13 repelling beads joined by 24 springs

Classical beads a to m move in three dimensions. Each of the springs ab, ae, aj, ak, bc, bl, cd, cl, cm, de, dm, ef, ek, fg, fj, fk, gh, gm, hi, hl, hm, ij, il, jk has the energy r²/2, and each of the 78 pairs of beads adds 1/r², r being their distance. Springs can cross. Enclose the lowest energy E₀.

Bounds are rounded outwards (lower ones down, upper ones up), the best c down, and energies in other dimensions up. Gaps come from the printed bounds.

For any w > 0, 1/r² ≥ m(w) − wr²/2 with m = √(2w), and equality at w = 2/r⁴. Giving each pair a weight w leaves Σ m(w) plus a quadratic form in the positions, with the matrix Ω = L − L(w), where L is the springs' graph Laplacian and L(w) that of the weights. So Ω ⪰ 0 proves E₀ ≥ Σ m(w).

Equal weights. The degrees are 4, 3, 4, 3, 4, 4, 3, 4, 3, 4, 4, 4, 4, and det(λ − L) = λ(λ − 4)²(λ − 6)(λ² − 7λ + 9)²(λ² − 9λ + 17)(λ³ − 11λ² + 35λ − 26). Its lowest nonzero root, 1.064568, must cover the eigenvalue 13w of L(w), so w = 0.08188 (rounded down) and E₀ ≥ 31.56.

Paths. There are 24, 36, 18 pairs at graph distances D = 1, 2, 3. Try w = c/D⁴. By Cauchy–Schwarz a pair's r² is at most D times the sum of r² along a shortest path, so it loads each spring there by c/D³, shared equally among such paths. The loads, divided by c, are
ab de fg ij: 1 + 5/8 + 4/27 = 1.7731
bc bl cd dm gh gm hi il: 1 + 3/8 + 2/27 = 1.4491
cl cm hl hm: 1 + 3/8 + (3/2)/27 = 1.4306
ae aj ef fj: 1 + (8/3)/8 + (7/3)/27 = 1.4198
ak ek fk jk: 1 + (4/3)/8 + (5/3)/27 = 1.2284
Loads up to 1 keep Ω ⪰ 0, so c ≈ 0.5640. The unrounded c gives m ≈ 1.0620, 0.2655, 0.1180 and E₀ ≥ 37.17. Testing Ω directly allows c = 0.7013, for 41.45.

Free weights. E is convex in the Gram matrix of the beads, so its minimum in 12 dimensions is easy to find, and its unrounded distances give the best w, here rounded down.
pairs | D | r | w | m
ab de fg ij | 1 | 1.502 | 0.393 | 0.8866
ae aj ef fj | 1 | 1.361 | 0.582 | 1.0789
ak ek fk jk | 1 | 1.252 | 0.814 | 1.2759
bc bl cd dm gh gm hi il | 1 | 1.339 | 0.621 | 1.1145
cl cm hl hm | 1 | 1.353 | 0.597 | 1.0927
ac al ce em fh fm hj jl | 2 | 2.309 | 0.0704 | 0.3752
ad ai be bj df eg fi gj | 2 | 2.275 | 0.0746 | 0.3863
af ej | 2 | 1.925 | 0.145 | 0.5385
bd bi dg gi | 2 | 2.145 | 0.0944 | 0.4345
bh bm cg ci dh dl gl im | 2 | 2.428 | 0.0575 | 0.3391
bk dk gk ik | 2 | 2.669 | 0.0394 | 0.2807
ch lm | 2 | 1.913 | 0.149 | 0.5459
ag bf dj ei | 3 | 2.845 | 0.0305 | 0.2470
ah am cf cj eh el fl jm | 3 | 2.817 | 0.0317 | 0.2518
bg di | 3 | 3.034 | 0.0236 | 0.2173
ck hk kl km | 3 | 3.138 | 0.0206 | 0.2030
Ω has the diagonal 1.1, 0.819, 1.075, 0.819, 1.1, 1.1, 0.819, 1.075, 0.819, 1.1, 0.504, 1.075, 1.075, and exact elimination finds only the positive pivots 1.10, 0.484, 0.831, 0.675, 0.460, 0.877, 0.390, 0.477, 0.304, 0.04, 0.002, 0.005. So E₀ ≥ 44.335. Weights of 14 digits (0.01 s) give 44.360858, and with the best of 150 descents in 3D,
44.360858 ≤ E₀ ≤ 44.360859.

Relative to the upper bound, the gap is 29% with equal weights, 16% with paths, 6.6% with the best c and under 0.0001% with free weights. The relaxed optimum spans 3 dimensions (numerically), with Σx² = 13.5, 8.28, 8.28 along its principal axes. The best energies found in 1D (91.0775) and in 2D (51.5854) obey the same bound.